Slowest relaxation of exchange of single quanta between equally spaced levels

N particles react by
A + C ⇌ 2B, k = 8 forward, 2 back
A + D ⇌ B + C, k = 2 forward, 2 back
A + E ⇌ B + D, k = 8 forward, 2 back
B + D ⇌ 2C, k = 1 forward, 4 back
B + E ⇌ C + D, k = 1 forward, 1 back
C + E ⇌ 2D, k = 4 forward, 1 back
at rates k·nn′/N, or k·n(n − 1)/N for like reactants. Bound the master equation's least nonzero decay rate Δ, over all compositions, as N → ∞.

All bounds are rounded outwards (lower ones down, upper ones up). The percentage width comes from the printed bounds.

Write dp/dt = −Hp/N. Detailed balance holds at A:B:C:D:E = 1:2:1:2:1, so H is similar to a sum of positive terms hᵢⱼ, one for each pair of particles. It conserves n(B) + 2n(C) + 3n(D) + 4n(E). Two particles: H = [[8,−4], [−8,4]] on AC,BB; H = [[2,−2], [−2,2]] on AD,BC; H = [[8,−2,0], [−8,3,−8], [0,−1,8]] on AE,BD,CC; H = [[1,−1], [−1,1]] on BE,CD; H = [[4,−2], [−4,2]] on CE,DD; and H = 0 on any other pair. So a pair term has norm 12.

Upper bounds. The fractions obey a′ = −8ac − 2ad − 8ae + 2b² + 2bc + 2bd, b′ = 16ac + 2ad + 8ae − 4b² − 2bc − 3bd − be + 4c² + cd, c′ = −8ac + 2ad + 2b² − 2bc + 2bd + be − 8c² − cd − 4ce + d², d′ = −2ad + 8ae + 2bc − 3bd + be + 4c² − cd + 8ce − 2d², e′ = −8ae + 2bd − be + cd − 4ce + d². Near an equilibrium, linear observables are eigenfunctions up to an error of order 1/√N, so each nonzero eigenvalue x of the linearized dynamics is at least Δ. Among the species present, its matrix is minus the Jacobian. For absent species it is instead minus the rate matrix of one such particle in that background, which counts as lost when a reaction leaves two of them. A search for equilibria with low x gave these examples. By composition A:B:C:D:E,
1:0:0:0:0 has [[0,0,0,0,0], [0,0,0,0,0], [0,0,8,0,0], [0,0,0,2,0], [0,0,0,0,8]], x²(x − 2)(x − 8)² = 0, so Δ ≤ 2.
0:0:0:0:1 has [[8,0,0,0,0], [0,1,0,0,0], [0,0,4,0,0], [0,0,0,0,0], [0,0,0,0,0]], x²(x − 1)(x − 4)(x − 8) = 0, so Δ ≤ 1.
1:12:36:432:1296 has [[11520,−984,−16,−22,8], [−11808,2760,−712,−2,4], [−576,−2136,6224,−854,132], [−9504,−72,−10248,1802,−308], [10368,432,4752,−924,164]]/1777, so Δ ≤ 1.012.
1:2:1:2:1 has [[20,−14,4,−2,8], [−28,25,−22,3,−6], [4,−11,34,−9,2], [−4,3,−18,17,−18], [8,−3,2,−9,14]]/7, x²(x − 4)(7x² − 82x + 192) = 0, so Δ ≤ (41 − √337)/7 ≤ 3.235.
1:4:4:16:16 has [[192,−56,0,−6,8], [−224,104,−56,6,−4], [0,−56,160,−38,12], [−96,24,−152,82,−44], [128,−16,48,−44,28]]/41, x²(68921x³ − 951446x² + 3854328x − 4219072) = 0, so Δ ≤ 1.767.

Lower bounds. H² sums products of pair terms that coincide (≥ 0), share one particle (T) or are disjoint (R ≥ 0). If T + tR ≥ κH for n particles and some fixed t, averaging over the n-subsets of N particles gives T + tR(n − 3)/(N − 3) ≥ κH(N − 2)/(n − 2). For large N the left side is at most H², so Δ ≥ κ/(n − 2). For n = 3, κ is the least generalized eigenvalue away from the zero mode. On the classes of connected states on which H acts:
AAC,ABB: H = [[16,−4], [−16,4]], T = [[128,−32], [−128,32]], κ = 8
AAD,ABC,BBB: H = [[4,−2,0], [−4,10,−12], [0,−8,12]], T = [[8,−20,24], [−40,100,−120], [32,−80,96]], κ(κ − 10) = 0, κ = 0
AAE,ABD,ACC,BBC: H = [[16,−2,0,0], [−16,5,−8,−4], [0,−1,24,−4], [0,−2,−16,8]], T = [[128,−20,0,8], [−160,32,−80,−4], [0,−10,384,−76], [32,−2,−304,72]], 2κ³ − 53κ² + 361κ − 472 = 0, κ = 1.708
ABE,ACD,BBD,BCC: H = [[9,−1,−4,0], [−1,11,−4,−4], [−8,−8,10,−8], [0,−2,−2,12]], T = [[32,14,−28,20], [14,56,−24,−44], [−56,−48,66,−56], [10,−22,−14,80]], 69κ³ − 1043κ² + 4568κ − 4574 = 0, κ = 1.417
ACE,ADD,BBE,BCD,CCC: H = [[20,−2,−4,−2,0], [−4,6,0,−2,0], [−8,0,6,−1,0], [−8,−4,−2,6,−24], [0,0,0,−1,24]], T = [[256,−32,−52,−22,0], [−64,24,20,−8,48], [−104,20,18,6,24], [−88,−16,12,43,−456], [0,4,2,−19,384]], 15κ⁴ − 473κ³ + 4145κ² − 6016κ − 12280 = 0, κ = −1.100
ADE,BCE,BDD,CCD: H = [[10,−2,−4,0], [−2,7,−2,−2], [−8,−4,8,−8], [0,−1,−2,10]], T = [[48,−10,−24,20], [−10,29,−6,−14], [−48,−12,42,−48], [10,−7,−12,42]], (κ − 3)(40κ² − 401κ + 970) = 0, κ = 3
AEE,BDE,CCE,CDD: H = [[16,−2,0,0], [−16,4,−8,−2], [0,−1,16,−2], [0,−1,−8,4]], T = [[128,−18,0,4], [−144,23,−56,4], [0,−7,160,−26], [16,2,−104,18]], 3κ³ − 56κ² + 263κ − 48 = 0, κ = 0.1901
BEE,CDE,DDD: H = [[2,−1,0], [−2,5,−6], [0,−4,6]], T = [[2,−5,6], [−10,25,−30], [8,−20,24]], κ(κ − 5) = 0, κ = 0
CEE,DDE: H = [[8,−2], [−8,2]], T = [[32,−8], [−32,8]], κ = 4
That proves nothing.
For n = 4, t = 1, κ is the least generalized eigenvalue away from the zero mode. On the worst classes of connected states on which H acts:
ACEE,ADDE,BBEE,BCDE,BDDD,CCCE,CCDD: H = [[32,−2,−4,−2,0,0,0], [−8,14,0,−2,−6,0,0], [−8,0,8,−1,0,0,0], [−16,−4,−4,11,−6,−24,−4], [0,−8,0,−4,15,0,−8], [0,0,0,−1,0,36,−2], [0,0,0,−1,−3,−12,14]], T + R = [[800,−72,−104,−56,24,0,8], [−288,160,40,−2,−96,48,40], [−208,20,44,−1,6,24,4], [−448,−4,−4,148,−84,−816,4], [128,−128,16,−56,186,192,−128], [0,4,4,−34,12,1056,−84], [16,20,4,1,−48,−504,156]], κ = 1.137
AEEE,BDEE,CCEE,CDDE,DDDD: H = [[24,−2,0,0,0], [−24,5,−8,−2,0], [0,−1,24,−2,0], [0,−2,−16,8,−12], [0,0,0,−4,12]], T + R = [[384,−36,0,4,0], [−432,48,−112,−6,24], [0,−14,448,−50,24], [48,−6,−400,108,−168], [0,8,64,−56,120]], 2κ⁴ − 93κ³ + 1411κ² − 7146κ + 3104 = 0, κ = 0.4781
BEEE,CDEE,DDDE: H = [[3,−1,0], [−3,9,−6], [0,−8,6]], T + R = [[6,−10,6], [−30,82,−54], [24,−72,48]], κ² − 10κ + 8 = 0, κ = 5 − √17
So Δ ≥ 0.239.

Lower bounds on Δ as n grows. Knabe's version uses only the n-particle gap ε and the pair term's norm, and the other columns are κ/(n − 2):
n | largest matrix | gap ε of H ≥ | Knabe (ε − 12)/(n − 2) | t = 0 | t = 1 | t = 100 | seconds
3 | 5 | 2.468 | none | fails (≈ −1.1) | fails (≈ −1.1) | fails (≈ −1.1) | 0.02
4 | 8 | 3.255 | none | 0.165 | 0.239 | 0.240 | 0.07
5 | 12 | 4.134 | none | 0.401 | 0.406 | 0.416 | 0.1
7 | 24 | 6 | none | 0.597 | 0.607 | 0.622 | 0.2
10 | 55 | 8.832 | none | 0.711 | 0.728 | 0.749 | 0.4
15 | 150 | 13.56 | 3/25 | 0.799 | 0.814 | 0.825 | 2

So 0.825 ≤ Δ ≤ 1, a width of 18% of the upper bound. A worst state (uncertified) at n = 15, t = 100 has mean composition <1:6:<1:15:79%, against 0:0:0:0:100% for the best equilibrium above.